Consistent marginals for the spin-(1, ½) compass two-leg ladder with a field along x

Each cell n ∈ ℤ has spins aₙ and bₙ of lengths 1 and ½ (ħ = 1), and

H = Σₙ [aˣₙaˣₙ₊₁ + bˣₙbˣₙ₊₁ + 2 aᶻₙbᶻₙ − 0.5 (aˣₙ + bˣₙ)].

Bound the ground-state energy per cell, e, by requiring a cluster's density matrix to look translation invariant.

Gaps and percentages come from the printed, rounded numbers, unless stated otherwise.

On the consecutive sites a₁, b₁, a₂, b₂, a₃ (written a₁…a₃), sharing each term equally among its copies gives

K = (1/2) (aˣ₁aˣ₂ + aˣ₂aˣ₃) + bˣ₁bˣ₂ + aᶻ₁bᶻ₁ + aᶻ₂bᶻ₂ − (1/6) (aˣ₁ + aˣ₂ + aˣ₃) − (1/4) (bˣ₁ + bˣ₂),

whose translates add up to H. The lowest of the 108 levels of K is −1.6495. So e ≥ −1.6495 (bounds are verified and rounded outwards). Averaged over translations, the true state has the same reduced density matrix (marginal) on a₁b₁a₂ and a₂b₂a₃, and minimizing ⟨K⟩ under that condition raises the bound to −1.4475. To see what matters, each row below requires one more operator to have the same mean on all its copies in the cluster. Each was picked for its gain and simplicity, from up to 13 tried at that step. Any last rows that gained almost nothing are left out.

operator | copies' means in the previous optimal density matrix | e ≥ | part of the full gain so far | lost if only this row is dropped (from unrounded values)
aˣₙ | 0.81, −0.90, 1.00 | −1.5104 | 69% | 68%
(aˣₙ)² | 0.77, 0.91, 1.00 | −1.4596 | 94% | 20%
(aᶻₙ)² | 0.68, 0.62, 0.56 | −1.4522 | 98% | 4%

The multipliers of these conditions add terms that cancel between translates. Rounded, they give the certificate

K′ = 0.5 aˣ₁aˣ₂ + 0.5 aˣ₂aˣ₃ + bˣ₁bˣ₂ + aᶻ₁bᶻ₁ + aᶻ₂bᶻ₂ − 0.2 aˣ₁ − 0.25 aˣ₂ − 0.05 aˣ₃ − 0.25 bˣ₁ − 0.25 bˣ₂ − 0.3 (aˣ₁)² − 0.05 (aˣ₂)² + 0.35 (aˣ₃)² + 0.15 (aᶻ₁)² − 0.05 (aᶻ₂)² − 0.1 (aᶻ₃)².

The lowest of the 108 levels of K′ is −1.46155. So e ≥ −1.4616. The last row's −1.4522 uses the multipliers before rounding, and the full −1.4475 uses all the conditions, in separate certificates.

On b₁…a₄, equal shares give −1.7350, and equal marginals on b₁…a₃ and b₂…a₄ give −1.4465.

operator | copies' means in the previous optimal density matrix | e ≥ | part of the full gain so far | lost if only this row is dropped (from unrounded values)
aˣₙ | 0.84, −0.89, 1.00 | −1.5880 | 51% | 47%
bˣₙ | 0.50, −0.32, 0.40 | −1.5056 | 80% | 25%
(aˣₙ)² | 0.83, 0.88, 1.00 | −1.4697 | 92% | 13%
bˣₙbˣₙ₊₁ | −0.191, −0.160 | −1.4589 | 96% | 4%
(aᶻₙ)² | 0.68, 0.62, 0.55 | −1.4521 | 98% | 2%

Rounded, the multipliers of these conditions give

K″ = 0.5 aˣ₂aˣ₃ + 0.5 aˣ₃aˣ₄ + bˣ₂bˣ₃ + aᶻ₂bᶻ₂ + aᶻ₃bᶻ₃ − 0.2 aˣ₂ − 0.25 aˣ₃ − 0.05 aˣ₄ − 0.25 bˣ₂ − 0.25 bˣ₃ − 0.3 (aˣ₂)² − 0.05 (aˣ₃)² + 0.35 (aˣ₄)² + 0.15 (aᶻ₂)² − 0.05 (aᶻ₃)² − 0.1 (aᶻ₄)².

The cluster also holds b₁, which this operator leaves free but the sectors count. The lowest of the 216 levels of K″ is −1.46155. So e ≥ −1.4616. The last row's −1.4521 uses the multipliers before rounding, and the full −1.4465 uses all the conditions, in separate certificates.

Matrix-product states of bond dimension χ give e ≤ −1.4437 (χ = 2) and −1.4444 (χ = 4 to 32). The best product state found has −1.3041, so the correlation energy is about 0.1403. The table's three lower bounds impose no condition, equal means for the terms of H, and equal marginals. The gap from the third to −1.4444 is given relative to the correlation energy.

best cluster tried of each length | states | no condition | terms of H | marginals | gap | time
a₁…b₂ | 36 | −1.477 | −1.477 | −1.477 | 23% | 0.03 s
a₁…a₃ | 108 | −1.6495 | −1.466 | −1.4475 | 2.2% | 0.2 s
b₁…a₄ | 216 | −1.7350 | −1.466 | −1.4465 | 1.5% | 1 s

Hence −1.4465 ≤ e ≤ −1.4444. The lower bound comes from the marginals on b₁…a₄, by a separate certificate that is not printed. On b₁…a₄, operators outside H close 90% of the gap left at −1.466.

uncertified mean | optimum on 5 spins | on 6 | trial state
aˣₙaˣₙ₊₁ | −0.807 | −0.812 | −0.822
bˣₙbˣₙ₊₁ | −0.172 | −0.173 | −0.174
aᶻₙbᶻₙ | −0.213 | −0.210 | −0.202
aˣₙ | 0.046 | 0.045 | 0.047
bˣₙ | 0.038 | 0.038 | 0.041
(aˣₙ)² | 0.903 | 0.906 | 0.913
(aᶻₙ)² | 0.618 | 0.613 | 0.600

The optimum has entropy 1.45 bits on a₁…a₃ but 1.86 on a₁b₁a₂, a drop that no translation-invariant state can have. On b₁…a₄ the drop is 0.40 bits.

With coefficient g on O = aˣₙ + bˣₙ, equal marginals within a₁…a₃ and freshly optimized trial states with χ ≤ 16 give:

g | e ≥ | e ≤ | product state | gap | ⟨O⟩ at the optimum | in the trial state
−0.25 | −1.4340 | −1.4290 | −1.2638 | 3.0% | 0.028 | 0.038
−0.5 | −1.4475 | −1.4444 | −1.3041 | 2.2% | 0.083 | 0.087
−0.75 | −1.4777 | −1.4749 | −1.3691 | 2.6% | 0.164 | 0.163
−1 | −1.558 | −1.543 | −1.457 | 17% | 0.475 | 0.472
−1.5 | −1.817 | −1.797 | −1.701 | 21% | 0.579 | 0.558